Proving the ground-state spin of a dimer of σ-, π- and δ-bonded ions with four electrons as the hopping varies

The cluster has eight orbitals and four electrons, with model parameters in eV:
- ions A and B: orbitals σ, π, π′ and δ at ε = 0; U = 1.5, J = 0.3
Each atom has Σ εᵢnᵢ + U Σ nᵢ↑nᵢ↓, plus Kanamori's (U − 5J/2)nᵢnⱼ − 2J Sᵢ·Sⱼ + J(c†ᵢ↑c†ᵢ↓cⱼ↓cⱼ↑ + h.c.) for each pair of its orbitals. The hopping −t Σσ (c†ᵢσ cⱼσ + h.c.) has t = 2 for A(σ)–B(σ); t = 1 for A(π)–B(π) and A(π′)–B(π′); t = 0.25 for A(δ)–B(δ).

Let H(λ) be this Hamiltonian with every hopping multiplied by λ. E(S) is the finite model's lowest energy with four electrons and total spin S. Which spin is lowest at each point of 0.2 ≤ λ ≤ 0.6?

Lower bounds are rounded down, intervals where the spin is proved are rounded inwards, and those that contain a crossing outwards. Percentages come from the printed intervals.

Values on a grid prove nothing in between, but each E is a minimum of functions linear in λ, and so is concave. It therefore lies above the chord through any two lower bounds, between their points, and below the straight line ⟨H(λ)⟩ of any one trial state, whose slope is that state's hopping energy per unit λ. The lower bounds below come from verified Cholesky factorizations (the numbers of multiplets are 378 for S = 1 and 70 for S = 2; 0.3 s in all), and the lines from the lowest state at each point, rounded upwards.

λ | E(1) ≥ | line above E(1) | E(2) ≥ | line above E(2) | other spins ≥
0.2 | 0.7933 | 1.6357 − 4.2116λ | 0.6761 | 1.4086 − 3.6623λ | 0.8419
0.3 | 0.3225 | 1.8393 − 5.0555λ | 0.2977 | 1.4606 − 3.8761λ | 0.4385
0.32 | 0.2205 | 1.867 − 5.1449λ | 0.2199 | 1.4688 − 3.9025λ | 0.3470
0.6 | −1.3130 | 2.0907 − 5.6727λ | −0.9040 | 1.5482 − 4.0868λ | −1.1078

The lines above E(2) from λ = 0.2 and 0.3 meet at λ ≈ 0.24322, at a height of 0.5179. The nearest rival chord, under E(1), is at 0.5898 there and clears both ends too, so S = 2 on that whole interval. The points were chosen one at a time, each near the middle of a long stretch that was still open. Using every interval's chords and the lines from its two ends, they decide this much:

point added | proved | share of the range left open
0.2 and 0.6 | S = 2 on (0.2, 0.273); S = 1 on (0.363, 0.6) | 23%
0.3 | S = 2 on (0.2, 0.315); S = 1 on (0.324, 0.6) | 2.3%
0.32 | S = 2 on (0.2, 0.32031); S = 1 on (0.32065, 0.6) | 0.085%

The quintet and the triplet cross somewhere in 0.32031 ≤ λ ≤ 0.32065. At λ = 0.32 their lines' slopes are −3.9025 and −5.1449, so raising λ favours the triplet.